Can He₂H⁴⁺ as a bent triatomic hold together at any size?

Nuclei 1–3, of charges 2, 2, 1, are fixed in the xy plane with R₁₂ = a, R₂₃ = a and an angle of 120° at 2, which the x axis bisects. An electron in ℝ³, at distances r₁, r₂, r₃ from them, has H = −½Δ − 2/r₁ − 2/r₂ − 1/r₃ in atomic units. Does its ground energy E(a), plus the nuclear repulsion, ever fall below He⁺'s −2? If the charges are multiplied by t, below which t* does some size fall under the scaled atom's −2t²?

Bounds are rounded outwards (lower ones down, upper ones up), with coefficients of −1/a² rounded up and sizes after "up to" rounded down. The gap comes from the printed bounds.

The point group is Cs, and no two sites are equivalent. The repulsion is u/a with u = 6/1 + 2/1.73, which with exact distances is between 7.15 and 7.16. So He₂H⁴⁺ can be bound only where B = a(−2 − E) exceeds u.

Large a. For any vector field F, ‖∇ψ + Fψ‖² ≥ 0 shows that E is above the least value of W = potential + ½div F − ½F². Take F radial, of size Z(1 − r²/(0.5a)²), within 0.5a of each nucleus Z, and zero elsewhere. There the other charges Z′, at distances xa, attract by at most Φ/a + Gr/a², with Φ = Σ Z′/x and G = Σ Z′/(x(x − 0.5)). So W ≥ −Z²/2 − Φ/a − Gr/a² + (Z²r²/2 − 2Zr)/(0.5a)². Minimizing over r leaves −Z²/2 − Φ/a − (2 + 0.25G/Z)²/(0.5a²). Outside, W is harmonic, and it jumps up on leaving a sphere, so it is no lower. With exact distances and Φ and G rounded up, E is above the least of these:
site 1: Φ = 2/1 + 1/1.73 ≈ 2.58 and G = 2/(1×0.5) + 1/(1.73×1.23) ≈ 4.47, giving −2 − 2.58/a − 13.1/a²;
site 2: Φ = 3/1 ≈ 3 and G = 3/(1×0.5) ≈ 6, giving −2 − 3/a − 15.2/a²;
site 3: Φ = 2/1 + 2/1.73 ≈ 3.16 and G = 2/(1×0.5) + 2/(1.73×1.23) ≈ 4.94, giving −0.5 − 3.16/a − 21/a².

Small a. E rises with a (Lieb–Simon) from the united atom's −12.5, so B ≤ u up to a = 7.15/10.5 ≥ 0.68. Birman–Schwinger floors carry that on. They keep 3 shells of Sturmians a site, and overstate the attraction by giving all later shells the next one's strength, 1/4:
E(0.68) ≥ −6.45 covers a ≤ 7.15/4.45, so up to 1.6.
E(1.6) ≥ −4.3 covers a ≤ 7.15/2.3, so up to 3.1.
E(3.1) ≥ −3.8 covers a ≤ 7.15/1.8, so up to 3.9.
From 3.9 on, the large-a formula gives B ≤ 6.9 ≤ 7.15. So no size of this He₂H⁴⁺ is bound. With 1 and 2 shells the steps only get to 1.6 and 2.8. It takes 3 steps with 3 shells (30 ms) and 3 steps with 4 shells (50 ms).

Charges times t, at size a/t, have t² times the energy and t³ times the repulsion, so t* = sup B/u. (Below it the cluster beats one atom and bare nuclei, though it may still break up in other ways.) The floors below use 12 shells, or where starred Neumann bracketing with a sphere around each nucleus. Between rows E rises, and a²E lies above its chord, being a minimum of functions linear in a. That gives a ceiling on B throughout the stretch from the row before. The last column, from Gaussians, is uncertified.
a | E ≥ | B ≤ | B ≤, throughout | B ≈
0.25 | −9.510 | 1.88 | 2.38 | 1.88
0.5 | −7.359 | 2.68 | 2.68 | 2.68
0.75 | −6.074 | 3.06 | 3.06 | 3.05
1 | −5.229 | 3.23 | 3.23 | 3.22
1.25 | −4.635 | 3.30 | 3.30 | 3.29
1.5 | −4.198 | 3.30 | 3.32 | 3.29
2 | −3.614 | 3.23 | 3.34 | 3.20
2.5 | −3.261 | 3.16 | 3.26 | 3.11
3 | −3.041 | 3.13 | 3.19 | 3.05
4 | −2.796 | 3.19 | 3.31 | 3.01
5 | −2.666 | 3.33 | 3.39 | 3.00
6 | −2.590 | 3.54 | 3.56 | 3.00
7.5 | −2.527 | 3.96 | 3.99 | 3.00
10 | −2.429* | 4.29 | 4.52 | 3.00
Beyond 10, the large-a formula gives B ≤ 4.52. At a = 1.25 a Sturmian trial function has E ≤ −4.621, so B reaches 3.27. The ceiling 4.52 comes from 7.5 ≤ a ≤ 10, where B is really about 3.00, so most of the slack there is in the floors. So 3.27/7.16 ≤ t* ≤ 4.52/7.15, or t* is in [0.456, 0.633], a gap of 39% of the lower end.